LiB⁷⁺ at a bond length of 0.3: bounding the mean distance from the nucleus of charge 5 from both sides by a moment bootstrap

An electron moves around two fixed nuclei on the z axis: A, of charge 5, at z = −0.15, and B, of charge 3, at z = 0.15. The boron nucleus is A, not B. The electron's distances are a from A and b from B. E is the ground-state energy. In atomic units, without the constant Coulomb energy between A and B,
  H = −∇²/2 + V, with V = −5/a − 3/b.
Take it as known from a trial state that E ≤ −22.5061. The trial state's other means are not bounds, however. The task is to bound the mean distance from the nucleus of charge 5 in the exact state, without a basis set.

Use the prolate spheroidal coordinates λ = 10(a + b)/3 and μ = 10(a − b)/3, and let p = λ² − μ², so that λ ≥ 1, −1 ≤ μ ≤ 1 and V = 40μ/(3p) − 160λ/(3p). The lowest state is unique and has no nodes, so it is a function of λ and μ. With Δ = ∇²,
  |∇λ|² = 400(λ² − 1)/(9p), |∇μ|² = 400(1 − μ²)/(9p), ∇λ·∇μ = 0, Δλ = 800λ/(9p), Δμ = −800μ/(9p).
The quantity to bound is the mean of O = 3λ/20 + 3μ/20. In the trial state, which comes from a large variational calculation, this mean is about 0.274 (computed).

Let ψ be the lowest state, ⟨X⟩ the mean of X with weight |ψ|², and g = ∇ ln ψ. For any function f, ⟨f(H − E)⟩ = 0, which after integrating by parts reads
  ⟨f|g|²/2 + f(V − E) − Δf/4⟩ = 0.
For any vector field Y, integrating by parts gives
  ⟨Y·g + div Y/2⟩ = 0,
where div(h∇v) = ∇h·∇v + hΔv. Here Y and ∇f must stay bounded near the charges, have no jumps, and grow at most like a power, so that no boundary term is left. The bootstrap keeps a few of these identities, forgets that they come from a wave function, and allows any probability distribution of the configuration and of g that satisfies them. The bound is the most extreme mean of any allowed distribution. An identity that this distribution already satisfies can't improve it alone. One that it violates may not either, if other distributions tie with it. To prove a bound, add the identities with multipliers, so that f and Y become sums. Completing the square in g gives
  ⟨f(V − E) − Δf/4 + div Y/2 − |Y|²/(2f)⟩ ≤ 0, provided that f ≥ 0.
As f ≥ 0, this stays true with E raised to −22.5061. Call the function in these brackets U. Then if O + U ≥ C everywhere, ⟨O⟩ ≥ C, and if O − U ≤ C everywhere, ⟨O⟩ ≤ C. “Proved” means that this was verified rigorously for all configurations by Bernstein subdivision. Proved bounds are rounded outwards. Limits are for ε → 0⁺, and a vanishing probability can still add to a mean that is large there. The distributions are rounded, so they meet even the kept identities only to within about 3% of their terms.

Each round scans a list of 26 simple identities (27 for the upper bound) for single additions, taking each f with its matching Y. It also looks for groups, by adding all the identities up to some degree and, if they gain, dropping the least useful in turn. It sets aside additions that gain too little, are numerically doubtful, or would bring more than 6 new identities or 14 in all. Of the rest it keeps the one with the largest estimate of ln(old gap/new gap)/(n + 1), even if another has a better bound. Here n is the number of identities added, and the gap is to the trial state's mean of O. Any other additions shown are picked afterwards, and only if their bounds are worse and don't nearly tie. The tests on the distributions also come afterwards, and play no part in the choice.

First the lower bound. Start with (1) and (2):
  (1) f = 1: ⟨|g|²⟩/2 + 40⟨μ/p⟩/3 − 160⟨λ/p⟩/3 − E = 0.
  (2) Y = ∇λ: ⟨∇λ·g⟩ + 400⟨λ/p⟩/9 = 0.
With f = 0.0003 and Y = 0.0008∇λ, ⟨O⟩ ≥ 0.03 is proved.

Round 1. Some of the candidate identities:
  (3) Y = μ∇μ: ⟨μ∇μ·g⟩ + 200⟨1/p⟩/9 − 200⟨μ²/p⟩/3 = 0.
  (4) Y = λ∇μ: ⟨λ∇μ·g⟩ − 400⟨λμ/p⟩/9 = 0.
  (5) Y = μ∇λ: ⟨μ∇λ·g⟩ + 400⟨λμ/p⟩/9 = 0.
  (6) Y = ∇μ: ⟨∇μ·g⟩ − 400⟨μ/p⟩/9 = 0.
  (7) f = μ: ⟨μ|g|²⟩/2 + 200⟨μ/p⟩/9 − 160⟨λμ/p⟩/3 + 40⟨μ²/p⟩/3 − E⟨μ⟩ = 0.
Adding identities to those kept so far would give (computed):
  (3) and (4): ⟨O⟩ ≥ 0.159
  (5): no gain (meaning under about 1% of what is left to gain)
  (6): ⟨O⟩ ≥ 0.081
  (3): ⟨O⟩ ≥ 0.103
  (4): ⟨O⟩ ≥ 0.116
  (5) and (7): ⟨O⟩ ≥ 0.043
Keep (3) and (4). With f = 0.018 and Y = 0.02∇λ + (0.007λ − 0.0044μ)∇μ, ⟨O⟩ ≥ 0.158 is proved.
The allowed distribution with the smallest ⟨O⟩ is about this one (computed), which no wave function has:
  probability 0.94 at λ = 1.6, μ = −0.63 (0.15 from A), with g = −1.11∇λ − 0.776∇μ
  probability 0.06 at λ = 1.3, μ = 1 (on the axis, 0.045 from B), with g = −1.11∇λ − 0.26∇μ

Round 2. Some of the candidate identities, tested on this distribution with E = −22.5061:
  (8) f = λ: ⟨λ|g|²⟩/2 − 200⟨λ/p⟩/9 − 160⟨λ²/p⟩/3 + 40⟨λμ/p⟩/3 − E⟨λ⟩ = 0.
    Here the left side is 37.4 − 18.0 − 67.2 − 4.3 + 35.6 ≈ −16.5.
  (9) Y = λ∇λ: ⟨λ∇λ·g⟩ + 200⟨λ²/p⟩/3 − 200⟨1/p⟩/9 = 0.
    Here the left side is −57.4 + 84.0 − 11.6 ≈ 15.0.
  (7) as above.
    Here the left side is −12.3 − 4.2 + 17.3 + 3.5 − 12.0 ≈ −7.7.
  (5) as above.
    Here the left side is 18.1 − 14.4 ≈ 3.7.
Adding identities to those kept so far would give (computed):
  (8) and (9): ⟨O⟩ ≥ 0.192
  (5), (7), (8) and (9): ⟨O⟩ ≥ 0.228
  (5): ⟨O⟩ ≥ 0.161
Keep (5), (7), (8) and (9). Leaving one of them out would give, for example (computed):
  (5), (7) and (8) alone: ⟨O⟩ ≥ 0.195
  (7), (8) and (9) alone: ⟨O⟩ ≥ 0.200
With f = 0.0326 + 0.0044λ − 0.014μ and Y = (0.0316 + 0.007λ − 0.012μ)∇λ + (0.009λ − 0.0147μ)∇μ, ⟨O⟩ ≥ 0.227 is proved.
The allowed distribution with the smallest ⟨O⟩ is about this one (computed), which no wave function has:
  probability 0.701 at λ = 1.62, μ = −0.64 (0.15 from A), with g = −1.04∇λ − 0.493∇μ
  probability 0.21 at λ = 1.32, μ = 0.5 (0.12 from B), with g = −1.11∇λ − 0.14∇μ
  probability 0.089 at λ = 1.9, μ = 1 (on the axis, 0.14 from B), with g = −1.22∇λ − 0.089∇μ
  probability 0.19ε at λ = 1/ε + 1, μ = 1 (far away, on the axis, on the side of B), with g = −1.59∇λ − 2.05∇μ

Round 3. Some of the candidate identities, tested on this distribution with E = −22.5061:
  (10) f = λ²: ⟨λ²|g|²⟩/2 + 200⟨1/p⟩/9 − 200⟨λ²/p⟩/3 − 160⟨λ³/p⟩/3 + 40⟨λ²μ/p⟩/3 − E⟨λ²⟩ = 0.
    Here the left side tends to +∞.
  (11) Y = λ²∇λ: ⟨λ²∇λ·g⟩ + 800⟨λ³/p⟩/9 − 400⟨λ/p⟩/9 = 0.
    Here the left side tends to −∞.
  (12) Y = μ³∇μ: ⟨μ³∇μ·g⟩ + 200⟨μ²/p⟩/3 − 1000⟨μ⁴/p⟩/9 = 0.
    Here the left side is 1.0 + 13.3 − 10.7 ≈ 3.6.
  (13) Y = λ²∇μ: ⟨λ²∇μ·g⟩ − 400⟨λ²μ/p⟩/9 = 0.
    Here the left side is −11.9 + 12.7 ≈ 0.8.
  (6) as above.
    Here the left side is −4.75 + 4.36 ≈ −0.39.
Adding identities to those kept so far would give (computed):
  (10) and (11): ⟨O⟩ ≥ 0.252
  (12): ⟨O⟩ ≥ 0.229
  (13): no gain
  (6): ⟨O⟩ ≥ 0.232
Keep (10) and (11). With f = 0.04382 − 0.0025λ − 0.0149μ + 0.0002λ² and Y = (0.0362 + 0.003λ − 0.013μ − 0.0002λ²)∇λ + (0.009λ − 0.0152μ)∇μ, ⟨O⟩ ≥ 0.251 is proved.
The allowed distribution with the smallest ⟨O⟩ is about this one (computed), which no wave function has:
  probability 0.457 at λ = 1.52, μ = −0.58 (0.14 from A), with g = −0.974∇λ − 0.458∇μ
  probability 0.33 at λ = 2.73, μ = −0.32 (0.36 from A), with g = −1.09∇λ − 0.68∇μ
  probability 0.19 at λ = 1.26, μ = 0.57 (0.10 from B), with g = −0.993∇λ − 0.082∇μ
  probability 0.023 at λ = 3.9, μ = 1 (on the axis, 0.44 from B), with g = −1.43∇λ − 0.896∇μ
  probability 0.12ε at λ = 1, μ = ε − 1 (at A), with g = −0.922∇λ − 0.429∇μ
  probability 0.022ε² at λ = 1/ε + 1, μ = 0 (far away, in the midplane), with g = ∇λ

Round 4. Some of the candidate identities, tested on this distribution with E = −22.5061:
  (6) as above.
    Here the left side is −4.72 + 5.39 ≈ 0.67.
  (14) Y = λμ∇λ: ⟨λμ∇λ·g⟩ + 200⟨λ²μ/p⟩/3 − 200⟨μ/p⟩/9 = 0.
    Here the left side is 15.3 − 21.1 + 2.7 ≈ −3.1.
  (15) Y = μ²∇μ: ⟨μ²∇μ·g⟩ + 400⟨μ/p⟩/9 − 800⟨μ³/p⟩/9 = 0.
    Here the left side is −1.30 − 5.39 + 6.86 ≈ 0.17.
  (16) f = μ²: ⟨μ²|g|²⟩/2 − 200⟨1/p⟩/9 + 200⟨μ²/p⟩/3 − 160⟨λμ²/p⟩/3 + 40⟨μ³/p⟩/3 − E⟨μ²⟩ = 0.
    Here the left side is 4.9 − 10.9 + 12.9 − 13.8 − 1.0 + 6.1 ≈ −1.8.
  (17) Y = μ²∇λ: ⟨μ²∇λ·g⟩ + 400⟨λμ²/p⟩/9 = 0.
    Here the left side is −8.6 + 11.5 ≈ 2.9.
Adding identities to those kept so far would give (computed):
  (6): ⟨O⟩ ≥ 0.2553
  (6), (14) and (15): ⟨O⟩ ≥ 0.2629
  (16) and (17): ⟨O⟩ ≥ 0.2544
Keep (6), (14) and (15). Leaving one of them out would give, for example (computed):
  (6) and (14) alone: ⟨O⟩ ≥ 0.2602
  (6) and (15) alone: ⟨O⟩ ≥ 0.2601
With f = 0.0803 − 0.0109λ − 0.0104μ + 0.0006λ² and Y = (0.06433 − 0.002λ − 0.004μ − 0.0003λ² − 0.0009λμ)∇λ + (0.028 − 0.002λ − 0.021μ − 0.003μ²)∇μ, ⟨O⟩ ≥ 0.2625 is proved.

Now the upper bound. Start with (1) and (2).
No bound is found with these alone, so the search first adds (3) and (8).
With f = 0.018 + 0.0067λ and Y = 0.026∇λ − 0.015μ∇μ, ⟨O⟩ ≤ 0.384 is proved.
The allowed distribution with the largest ⟨O⟩ is about this one (computed), which no wave function has:
  probability 0.81 at λ = 2.16, μ = 0.5 (0.25 from B), with g = −0.801∇λ + 0.23∇μ
  probability 0.19 at λ = 1.23, μ = −0.75 (0.072 from A), with g = −0.991∇λ − 0.429∇μ
  probability 0.29ε at λ = 1/ε + 1, μ = 1 (far away, on the axis, on the side of B), with g = 0

Round 1. Some of the candidate identities, tested on this distribution with E = −22.5061:
  (4) as above.
    Here the left side is 0.987 − 0.609 ≈ 0.378.
  (7) as above.
    Here the left side is 2.93 − 1.29 − 0.73 + 2.11 + 5.91 ≈ 8.93.
  (6) as above.
    Here the left side is −0.26 + 2.59 ≈ 2.33.
  (9) as above.
    Here the left side is −57.3 + 77.2 − 8.5 ≈ 11.4.
Adding identities to those kept so far would give (computed):
  (4): no gain
  (6): ⟨O⟩ ≤ 0.378
  (7) and (9): ⟨O⟩ ≤ 0.308
Keep (7) and (9). Leaving one of them out would give, for example (computed):
  (7) alone: ⟨O⟩ ≤ 0.355
  (9) alone: ⟨O⟩ ≤ 0.354
With f = 0.0027 + 0.0102λ + 0.0047μ and Y = (0.0086 + 0.006λ)∇λ − 0.008μ∇μ, ⟨O⟩ ≤ 0.309 is proved.
The allowed distribution with the largest ⟨O⟩ is about this one (computed), which no wave function has:
  probability 0.46 at λ = 1.69, μ = −0.83 (0.13 from A), with g = −1.17∇λ − 0.414∇μ
  probability 0.32 at λ = 1.2, μ = 0.2 (0.15 from B), with g = −0.995∇λ + 0.1∇μ
  probability 0.22 at λ = 3.7, μ = 1 (on the axis, 0.41 from B), with g = −0.682∇λ + 0.18∇μ
  probability 0.17ε at λ = 1/ε + 1, μ = 1 (far away, on the axis, on the side of B), with g = −0.588∇λ

Round 2. Some of the candidate identities, tested on this distribution with E = −22.5061:
  (6) as above.
    Here the left side is −0.24 + 5.03 ≈ 4.79.
  (5) as above.
    Here the left side is 9.45 − 7.94 ≈ 1.51.
  (16) as above.
    Here the left side is 10.8 − 10.2 + 11.5 − 17.2 − 1.4 + 12.4 ≈ 5.9.
  (15) as above.
    Here the left side is −0.80 − 5.03 + 9.08 ≈ 3.25.
Adding identities to those kept so far would give (computed):
  (5): ⟨O⟩ ≤ 0.307
  (6): ⟨O⟩ ≤ 0.300
  (5), (6), (15) and (16): ⟨O⟩ ≤ 0.289
Keep (5), (6), (15) and (16). Leaving one of them out would give, for example (computed):
  (5), (6) and (16) alone: ⟨O⟩ ≤ 0.292
  (5), (6) and (15) alone: ⟨O⟩ ≤ 0.297
With f = 0.0082 + 0.01344λ + 0.011μ + 0.002μ² and Y = (0.015 + 0.0096λ + 0.0066μ)∇λ + (0.008 − 0.0067μ − 0.002μ²)∇μ, ⟨O⟩ ≤ 0.2903 is proved.
The allowed distribution with the largest ⟨O⟩ is about this one (computed), which no wave function has:
  probability 0.371 at λ = 1.35, μ = −0.33 (0.15 from A), with g = −1.12∇λ − 0.436∇μ
  probability 0.35 at λ = 1.85, μ = 0.18 (0.25 from B), with g = −0.967∇λ − 0.19∇μ
  probability 0.18 at λ = 1.7, μ = −1 (on the axis, 0.11 from A), with g = −1.12∇λ − 0.576∇μ
  probability 0.099 at λ = 1.75, μ = 1 (on the axis, 0.11 from B), with g = −0.859∇λ + 0.016∇μ
  probability 0.44ε at λ = 1/ε + 1, μ = 0 (far away, in the midplane), with g = −0.714∇λ

Round 3. Some of the candidate identities, tested on this distribution with E = −22.5061:
  (18) f = λ³: ⟨λ³|g|²⟩/2 + 200⟨λ/p⟩/3 − 400⟨λ³/p⟩/3 − 160⟨λ⁴/p⟩/3 + 40⟨λ³μ/p⟩/3 − E⟨λ³⟩ = 0.
    Here the left side tends to +∞.
  (4) as above.
    Here the left side is −6.61 + 6.22 ≈ −0.39.
  (19) Y = λ³∇λ: ⟨λ³∇λ·g⟩ + 1000⟨λ⁴/p⟩/9 − 200⟨λ²/p⟩/3 = 0.
    Here the left side tends to −∞.
  (20) Y = λμ∇μ: ⟨λμ∇μ·g⟩ + 200⟨λ/p⟩/9 − 200⟨λμ²/p⟩/3 = 0.
    Here the left side is 1.4 + 16.2 − 18.9 ≈ −1.3.
Adding identities to those kept so far would give (computed):
  (4): no gain
  (18) and (19): ⟨O⟩ ≤ 0.2830
  (20): ⟨O⟩ ≤ 0.2886
Keep (18) and (19). Leaving one of them out would give, for example (computed):
  (18) alone: ⟨O⟩ ≤ 0.2844
With f = 0.0433 + 0.0108λ + 0.0117μ + 0.002μ² + 0.00017λ³ and Y = (0.04375 + 0.009λ + 0.007μ + 0.00017λ³)∇λ + (0.019 − 0.0158μ − 0.004μ²)∇μ, ⟨O⟩ ≤ 0.2834 is proved.
The allowed distribution with the largest ⟨O⟩ is about this one (computed), which no wave function has:
  probability 0.356 at λ = 1.64, μ = 0.58 (0.16 from B), with g = −0.915∇λ − 0.12∇μ
  probability 0.33 at λ = 3.18, μ = −0.44 (0.41 from A), with g = −0.954∇λ − 0.321∇μ
  probability 0.22 at λ = 1.16, μ = −0.56 (0.090 from A), with g = −1.01∇λ − 0.53∇μ
  probability 0.094 at λ = 1.65, μ = −1 (on the axis, 0.098 from A), with g = −∇λ − 0.59∇μ
  probability 0.59ε³ at λ = 1/ε + 1, μ = 1 (far away, on the axis, on the side of B), with g = −∇λ

Round 4. Some of the candidate identities, tested on this distribution with E = −22.5061:
  (10) as above.
    Here the left side is 85 + 10 − 79 − 123 − 3 + 109 ≈ −1.
  (11) as above.
    Here the left side is −174 + 206 − 31 ≈ 1.
  (21) f = λμ: ⟨λμ|g|²⟩/2 + 40⟨λμ²/p⟩/3 − 160⟨λ²μ/p⟩/3 − E⟨λμ⟩ = 0.
    Here the left side is −9.2 + 3.6 + 11.8 − 9.5 ≈ −3.3.
  (13) as above.
    Here the left side is −9.95 + 9.83 ≈ −0.12.
  (4) as above.
    Here the left side is −6.09 + 5.83 ≈ −0.26.
  (14) as above.
    Here the left side is 17.1 − 14.7 + 2.2 ≈ 4.6.
  (22) Y = λ²μ∇λ: ⟨λ²μ∇λ·g⟩ + 800⟨λ³μ/p⟩/9 − 400⟨λμ/p⟩/9 = 0.
    Here the left side is 54.8 − 45.8 + 5.8 ≈ 14.8.
Adding identities to those kept so far would give (computed):
  (10) and (11): ⟨O⟩ ≤ 0.2827
  (13): no gain
  (4): ⟨O⟩ ≤ 0.2825
  (14) and (21): ⟨O⟩ ≤ 0.2792
  (22): ⟨O⟩ ≤ 0.2819
Keep (14) and (21). Leaving one of them out would give, for example (computed):
  (21) alone: ⟨O⟩ ≤ 0.2819
  (14) alone: ⟨O⟩ ≤ 0.2812
With f = 0.03952 + 0.00995λ + 0.00992μ + 0.0031λμ + 0.0009μ² + 0.000199λ³ and Y = (0.03956 + 0.0083λ + 0.007μ + 0.0033λμ + 0.0002λ³)∇λ + (0.019 − 0.0141μ − 0.005μ²)∇μ, ⟨O⟩ ≤ 0.2794 is proved.

Together, 0.2625 ≤ ⟨O⟩ ≤ 0.2794.